Electron capture from hydrogen (n = 1) into V²²⁺ (n = 12)

An electron in ℝ³ has H = −½Δ − 23/r_A − 1/r_B in atomic units, with A and B fixed R apart. In ξ = (r_A+r_B)/R and η = (r_B−r_A)/R, the level 12oσ of VH²³⁺ has axial angular momentum m = 0, no node in ξ and 11 nodes in η, and 13qσ has one more in η (the names are those of the united atom). How close do their energies E come for 14 ≤ R ≤ 18?

Bounds are rounded outwards (lower ones down, upper ones up). Percentages and the tables' bounds on the gap come from the printed numbers.

A's n = 12 parabolic state with n₁ = 0, n₂ = 11 has E ≈ −1.837 − 1/R − 198/(23R²) − 79.35/R³, and B's n = 1 state with n₂ = 0 has E ≈ −1/2 − 23/R. To order 1/R these uncertified curves meet at 22/(385/288) = 16.5, and with all their terms at 15.8. Their combinations have 11 + 0 = 11 or 12 nodes in η.

With E = −2p²/R², 2r_Ar_B(H−E) is the sum of X = −∂(ξ²−1)∂ + p²(ξ²−1) − 24Rξ on ξ > 1 and Y = −∂(1−η²)∂ + p²(1−η²) − 22Rη on |η| < 1. Both levels use X's lowest eigenvalue α, with Y's twelfth or 13th β. Those never coincide, so 12oσ and 13qσ can't cross. As α + β grows with p and vanishes at a level, the level is above a trial energy exactly when α + β > 0 there. On Laguerre and Legendre series, X and Y are diagonal plus a sum of squares. Dropping the squares beyond a cut gives exact floors under α and β, and zeroing the coefficients beyond it gives ceilings.
At R = 15.9 and p = 15.8, 12oσ has α ≤ −364 and β ≤ 362, so α + β ≤ −2, and 13qσ has α ≥ −364.1 and β ≥ 365.2, so α + β ≥ 1.1. In Y, 249.6(1−η²) − 349.8η crests at η = −0.70 with the value 372.2, 10.3 above 12oσ's β ≈ 361.9, so the electron has to tunnel from B to A.

At 15.9, cuts at N Laguerre and L Legendre terms give:
N | L | 12oσ | 13qσ | apart by at least | time
3 | 20 | [−6.46, −1.86] | [−4.70, −1.61] | overlap | 10 ms
3 | 23 | [−3.26, −1.96] | [−3.06, −1.80] | overlap | 10 ms
3 | 26 | [−2.38, −1.98] | [−2.06, −1.91] | overlap | 10 ms
4 | 29 | [−2.011, −1.999] | [−1.952, −1.944] | 0.047 | 20 ms
4 | 32 | [−2.0024, −2.0019] | [−1.9472, −1.9465] | 0.0547 | 20 ms
5 | 35 | [−2.0021, −2.0020] | [−1.9467, −1.9465] | 0.0553 | 20 ms

From 14 to 18 the two trade places. The last column has each one's probability (uncertified) of being on B's side of the crest in Y's potential.
R | 12oσ | 13qσ | gap ≤ | on B
14 | [−2.18, −2.17] | [−2.00, −1.99] | 0.19 | 0.75, 0.20
15.3 | [−2.046, −2.045] | [−1.972, −1.971] | 0.075 | 0.57, 0.36
15.9 | [−2.00202, −2.00201] | [−1.94660, −1.94659] | 0.0555 | 0.27, 0.65
16.5 | [−1.978, −1.977] | [−1.907, −1.906] | 0.072 | 0.06, 0.85
18 | [−1.95, −1.94] | [−1.80, −1.79] | 0.16 | <0.01, 0.90

A table says nothing between its rows, but the product RE falls as R grows, by the virial theorem. So on a stretch [x, y] the gap is at least (y × 13qσ's floor at y − x × 12oσ's ceiling at x)/y. For instance,
on [17, 18], (17×1.96 − 18×1.8)/18 ≥ 0.0511;
on [16.44, 17], (16.44×1.979 − 17×1.869)/17 ≥ 0.0448;
on [16.1, 16.44], (16.1×1.992 − 16.44×1.912)/16.44 ≥ 0.0388;
on [15.83, 16.1], (15.83×2.006 − 16.1×1.935)/16.1 ≥ 0.0373;
on [15.53, 15.83], (15.53×2.026 − 15.83×1.951)/15.83 ≥ 0.0366;
on [15.05, 15.53], (15.05×2.067 − 15.53×1.964)/15.53 ≥ 0.0391;
on [14, 15.05], (14×2.173 − 15.05×1.979)/15.05 ≥ 0.0423.
7 stretches prove a gap of at least 0.0300, 17 stretches (0.4 s) prove 0.0500, and 41 stretches (0.9 s) prove 0.0545. So the least gap is in [0.0545, 0.0555], which fixes it to 1.8%; its top end is 11% of hydrogen's n = 1 binding energy.

The slopes of the two series differ by 22/R² − 17.2/R³ − 238/R⁴ = 0.0790 at R = 15.9. With that, Landau–Zener theory (no bound) gives even odds of capture in one passage at the radial speed π(0.0555)²/(2 ln 2 × 0.0790) = 0.088.